A Schur complement for Rydberg atoms with blockade on a strip of five triangles

The bonds ⟨ij⟩ are 1–2, 1–3, 2–3, 2–4, 3–4, 3–5, 4–5, 4–6, 5–6, 5–7, 6–7. Each atom is 0 or 1 (excited, at energy δ), and bonded atoms are never both excited. Each allowed flip has amplitude −g. Enclose the lowest eigenvalue E₀ for
  (a) g = 1; δ = 4
  (b) g = 1; δ = −2

Bounds, including intermediate ones, are rounded outwards (lower ones down, upper ones up). Percentages come from the rounded numbers as printed.

(a) No off-diagonal element is positive, so by Perron–Frobenius some ground state is nonnegative and has every symmetry. Up to the site permutation (1 7)(2 6)(3 5), the amplitudes (with their weights) are ψ₁ on 0000000 (1), ψ₂ on 1000000 (2), ψ₃ on 0100000 (2), ψ₄ on 0010000 (2), ψ₅ on 0001000 (1), ψ₆ on 1001000 (2), ψ₇ on 1000100 (2), ψ₈ on 1000010 (2), ψ₉ on 1000001 (1), ψ₁₀ on 0100100 (2), ψ₁₁ on 0100010 (1), ψ₁₂ on 1001001 (1). The weight w counts the configurations that share an amplitude. H is symmetric for the squared norm Σ wψ², and ⟨H⟩ = Σ wψ(Hψ)/Σ wψ². On the amplitudes, H acts as
  (Hψ)₁ = −2ψ₂ − 2ψ₃ − 2ψ₄ − ψ₅
  (Hψ)₂ = −ψ₁ + 4ψ₂ − ψ₆ − ψ₇ − ψ₈ − ψ₉
  (Hψ)₃ = −ψ₁ + 4ψ₃ − ψ₈ − ψ₁₀ − ψ₁₁
  (Hψ)₄ = −ψ₁ + 4ψ₄ − ψ₇ − ψ₁₀
  (Hψ)₅ = −ψ₁ + 4ψ₅ − 2ψ₆
  (Hψ)₆ = −ψ₂ − ψ₅ + 8ψ₆ − ψ₁₂
  (Hψ)₇ = −ψ₂ − ψ₄ + 8ψ₇
  (Hψ)₈ = −ψ₂ − ψ₃ + 8ψ₈
  (Hψ)₉ = −2ψ₂ + 8ψ₉ − ψ₁₂
  (Hψ)₁₀ = −ψ₃ − ψ₄ + 8ψ₁₀
  (Hψ)₁₁ = −2ψ₃ + 8ψ₁₁
  (Hψ)₁₂ = −2ψ₆ − ψ₉ + 12ψ₁₂

Single out ψ₁, which has the lowest diagonal entry. Call its index a, and write Hₐₖ for the coefficient of ψₖ in (Hψ)ₐ. The block Q of the other amplitudes has no positive off-diagonal element. So for any positive vector u, it exceeds the diagonal matrix of the ratios dₖ = (Qu)ₖ/uₖ by a sum of squares. Eliminating those amplitudes then proves H ≥ E, if E is below every dₖ and Σₖ HₐₖHₖₐ/(dₖ − E) ≤ Hₐₐ − E. With u = (1, …, 1) the ratios are 0, 1, 2, 2, 5, 6, 6, 5, 6, 6, 9, and E = −2.25 passes:
  2/(0 + 2.25) + 2/(1 + 2.25) + 2/(2 + 2.25) + 1/(2 + 2.25) ≤ 2.2102 ≤ 2.25.

With u = (3, 3, 3, 3, 1, 1, 1, 1, 1, 1, 1) the ratios are 8/3, 3, 10/3, 10/3, 1, 2, 2, 1, 2, 2, 9, and E = −1.54 passes:
  2/(8/3 + 1.54) + 2/(3 + 1.54) + 2/(10/3 + 1.54) + 1/(10/3 + 1.54) ≤ 1.5316 ≤ 1.54.

For an upper bound, ψ = (24, 5, 5, 5, 5, 1, 1, 1, 1, 1, 1, 0) has Hψ = (−35, −8, −7, −6, −6, −2, −2, −2, −2, −2, −2, −3) and ⟨H⟩ = (−840 − 80 − 70 − 60 − 30 − 4 − 4 − 4 − 2 − 4 − 2)/(576 + 50 + 50 + 50 + 25 + 2 + 2 + 2 + 1 + 2 + 1) = −1100/761 ≤ −1.4454. Second-order perturbation theory, Hₐₐ − Σₖ HₐₖHₖₐ/(Hₖₖ − Hₐₐ), gives −1/2 − 1/2 − 1/2 − 1/4 = −1.75, provably too low.

Hence −1.54 ≤ E₀ ≤ −1.4454, a gap of 6.5% of the trial energy's depth below the best unsymmetrized configuration (at 0). Numerically (uncertified) E₀ ≈ −1.4484, so the lower bound has 97% of the slack.

(b) Now
  (Hψ)₁ = −2ψ₂ − 2ψ₃ − 2ψ₄ − ψ₅
  (Hψ)₂ = −ψ₁ − 2ψ₂ − ψ₆ − ψ₇ − ψ₈ − ψ₉
  (Hψ)₃ = −ψ₁ − 2ψ₃ − ψ₈ − ψ₁₀ − ψ₁₁
  (Hψ)₄ = −ψ₁ − 2ψ₄ − ψ₇ − ψ₁₀
  (Hψ)₅ = −ψ₁ − 2ψ₅ − 2ψ₆
  (Hψ)₆ = −ψ₂ − ψ₅ − 4ψ₆ − ψ₁₂
  (Hψ)₇ = −ψ₂ − ψ₄ − 4ψ₇
  (Hψ)₈ = −ψ₂ − ψ₃ − 4ψ₈
  (Hψ)₉ = −2ψ₂ − 4ψ₉ − ψ₁₂
  (Hψ)₁₀ = −ψ₃ − ψ₄ − 4ψ₁₀
  (Hψ)₁₁ = −2ψ₃ − 4ψ₁₁
  (Hψ)₁₂ = −2ψ₆ − ψ₉ − 6ψ₁₂

Single out ψ₁₂. With u = (1, …, 1) the ratios are −7, −7, −6, −5, −5, −6, −6, −6, −6, −6, −6, and E = −7.74 passes:
  2/(−6 + 7.74) + 1/(−6 + 7.74) ≤ 1.7242 ≤ −6 + 7.74 = 1.74.

With u = (2, 2, 1, 1, 2, 3, 1, 1, 3, 1, 1) the ratios are −5, −7, −7, −6, −6, −16/3, −7, −7, −16/3, −6, −6, and E = −7.44 passes:
  2/(−16/3 + 7.44) + 1/(−16/3 + 7.44) ≤ 1.4241 ≤ −6 + 7.44 = 1.44.

For an upper bound, ψ = (3, 6, 1, 1, 5, 12, 2, 2, 12, 1, 1, 28) has Hψ = (−21, −43, −9, −8, −37, −87, −15, −15, −88, −6, −6, −204) and ⟨H⟩ = (−63 − 516 − 18 − 16 − 185 − 2088 − 60 − 60 − 1056 − 12 − 6 − 5712)/(9 + 72 + 2 + 2 + 25 + 288 + 8 + 8 + 144 + 2 + 1 + 784) = −9792/1345 ≤ −7.2802. Second-order perturbation theory gives −6 − 1 − 1/2 = −7.5, provably too low.

Hence −7.44 ≤ E₀ ≤ −7.2802, a gap of 12% of the trial energy's depth below the best unsymmetrized configuration (at −6). Numerically E₀ ≈ −7.2823, so the lower bound has 99% of the slack.